Temple's bound for H₇⁶⁺ as a piece of the triangular lattice

Nuclei 1–7, each of charge 1, are fixed in the xy plane at (0,1), (0,3), (1,0), (1,2), (3,2), (4,1) and (5,2), with x in units of 1 and y in units of √3. An electron in ℝ³, at distances r₁, …, r₇ from them, has H = −½Δ − 1/r₁ − … − 1/r₇ in atomic units. We enclose its ground energy E from a trial function's mean ⟨H⟩ and variance σ².

Bounds are rounded outwards (lower ones down, upper ones up), and gaps come from the printed numbers. Each basis's ⟨H⟩ and Eckart's numerator are rounded up, and ρ and Eckart's denominator down.

The point group is Cs, and no two sites are equivalent. The distances, which the sums use unrounded, are
site | to 1 | to 2 | to 3 | to 4 | to 5 | to 6 | to 7 | others' charge/distance, summed | ⟨H⟩ in its 1s orbital
1 | 0 | 3.46 | 2 | 2 | 3.46 | 4 | 5.29 | 2.02 | −2.46
2 | 3.46 | 0 | 5.29 | 2 | 3.46 | 5.29 | 5.29 | 1.64 | −2.11
3 | 2 | 5.29 | 0 | 3.46 | 4 | 3.46 | 5.29 | 1.71 | −2.17
4 | 2 | 2 | 3.46 | 0 | 2 | 3.46 | 4 | 2.33 | −2.74
5 | 3.46 | 3.46 | 4 | 2 | 0 | 2 | 2 | 2.33 | −2.74
6 | 4 | 5.29 | 3.46 | 3.46 | 2 | 0 | 2 | 2.02 | −2.46
7 | 5.29 | 5.29 | 5.29 | 4 | 2 | 2 | 0 | 1.82 | −2.26

The ground state has no node, so the group leaves it unchanged, and all trial functions below are invariant too. If ρ is at most the next level of that symmetry, then ⟨(H−E)(H−ρ)⟩ ≥ 0, so E ≥ ⟨H⟩ − σ²/(ρ − ⟨H⟩) once ⟨H⟩ < ρ. Birman–Schwinger with N Sturmian shells on each of the 7 sites and a bounded tail certifies these floors under the first three such levels:
N | lowest | second | third | time
2 | −4.60 | −4.57 | −4.53 | 30 ms
4 | −3.14 | −2.97 | −2.77 | 50 ms
6 | −2.99 | −2.72 | −2.49 | 0.1 s
8 | −2.96 | −2.69 | −2.45 | 0.7 s
9 | −2.957 | −2.679 | −2.439 | 1.6 s
So take ρ = −2.68.

As a first trial function u, add up
3e^(−1.2r₁²);
−e^(−0.15r₂²) + 2e^(−1.2r₂²);
e^(−1.2r₃²);
3e^(−0.15r₄²) + 9e^(−1.2r₄²);
2e^(−0.15r₅²) + 10e^(−1.2r₅²);
4e^(−1.2r₆²);
−e^(−0.15r₇²) + 3e^(−1.2r₇²).
With T = −½Δ and V = T − H, normalized u has ⟨T⟩ = 0.594, ⟨V⟩ = 3.447, ‖Tu‖² = 1.245, 2⟨Tu,Vu⟩ = 5.609 and ⟨V²⟩ = 13.144. So ⟨H⟩ is in [−2.854, −2.853] and σ² = ‖Hu‖² − ⟨H⟩² ≈ 1.245 − 5.609 + 13.144 − 8.140, from unrounded integrals, is at most 0.641, which gives E ≥ −2.854 − 0.641/0.173 ≥ −6.56.

Now give each site Gaussians with exponents 0.03×2.5ʲ, j = 0–31 for s, 1–10 for p, 1–6 for d and 2–4 for f, and keep their combinations of that symmetry; the interval integrals take 27 s. Temple uses the Ritz vector, and Lehmann's bound is Temple's maximized over the basis, which grows in j or in angular momentum, whichever gives the smaller σ². The split is the percentage of σ² within 0.1 of a site, from 0.1 to 1, and beyond 1 (uncertified).
basis | size | ⟨H⟩ | σ² ≤ | split | Temple | Lehmann | its gap/(−E)
s, j≤3 | 28 | −2.873 | 0.485 | 34/53/13 | −5.39 | −5.27 | 81%
s, j≤6 | 49 | −2.925 | 0.291 | 75/18/7 | −4.12 | −4.00 | 36%
s, j≤10 | 77 | −2.926 | 0.0862 | 56/20/24 | −3.28 | −3.26 | 11%
s, j≤15 | 112 | −2.926 | 0.0426 | 12/39/49 | −3.10 | −3.09 | 5.6%
sp, j≤15 | 252 | −2.9464 | 0.0108 | 48/22/30 | −2.987 | −2.984 | 1.3%
spd, j≤15 | 378 | −2.9477 | 0.00523 | 95/2/3 | −2.968 | −2.967 | 0.65%
spd, j≤20 | 413 | −2.94772 | 0.000770 | 67/14/19 | −2.9506 | −2.9504 | 0.091%
spd, j≤25 | 448 | −2.947727 | 0.000331 | 23/32/45 | −2.94897 | −2.94872 | 0.034%
spdf, j≤25 | 532 | −2.947755 | 0.000103 | 57/20/23 | −2.94814 | −2.94808 | 0.011%
spdf, j≤31 | 574 | −2.947755 | 5.47×10⁻⁵ | 20/37/43 | −2.94796 | −2.94790 | 0.0049%
In the last row Temple's bound is 5.47×10⁻⁵/0.268 ≈ 0.00020 under ⟨H⟩, and beats the Sturmian floor −2.957.

Raising the top exponent from 27940 to 2.7×10⁶ divides σ² by 6.8 and lifts Temple's bound by 0.017, while the unrounded ⟨H⟩ moves by 7×10⁻⁹. A missing cusp costs variance in proportion to (charge × ψ)² at the site. The best ψ has |ψ| = 0.16 at {1}, |ψ| = 0.071 at {2}, |ψ| = 0.052 at {3}, |ψ| = 0.41 at {4}, |ψ| = 0.45 at {5}, |ψ| = 0.20 at {6} and |ψ| = 0.13 at {7}, which, counting every site, predicts shares of 5%, 1%, 1%, 36%, 44%, 9% and 4% (rounded to total 100%); within 0.1 of the sites, the row spd, j≤15 has 6%, 1%, 1%, 37%, 44%, 8% and 3% (rounded to total 100%).

Leaving out some of the 574 functions moves the two unrounded bounds as follows:
left out | ⟨H⟩ rises by | Lehmann falls by
j>10 | 6.1×10⁻⁶ | 0.17
exponents up to 0.075 | 7.2×10⁻⁷ | 7.5×10⁻⁶
p | 0.00066 | 0.017
d | 0.00040 | 0.0082
f | 2.8×10⁻⁵ | 0.00064
those on {1} | 0.0025 | 0.0045
those on {2} | 0.00049 | 0.0040
those on {3} | 0.00029 | 0.0025
those on {4} | 0.016 | 0.024
those on {5} | 0.019 | 0.048
those on {6} | 0.0039 | 0.0064
those on {7} | 0.0015 | 0.0040

The second level's floor from N = 4, −2.97, is under E itself and can't serve as ρ. With ρ = −2.72 from N = 6, Temple's last gap would be 0.00024 in place of 0.00020. Lehmann's method with two levels under ρ = −2.44 gives E ≥ −2.94784. Its floor for the second level of this symmetry, with the second Ritz value, puts that level in [−2.66553, −2.66540], which is [0.28222, 0.28244] above E. By Eckart's inequality, at most (⟨H⟩ − E)/(ρ − E) ≤ 8.5×10⁻⁵/0.267 ≤ 0.00032 of the last Ritz vector's squared norm lies outside the true state. Altogether −2.94784 ≤ E ≤ −2.947755.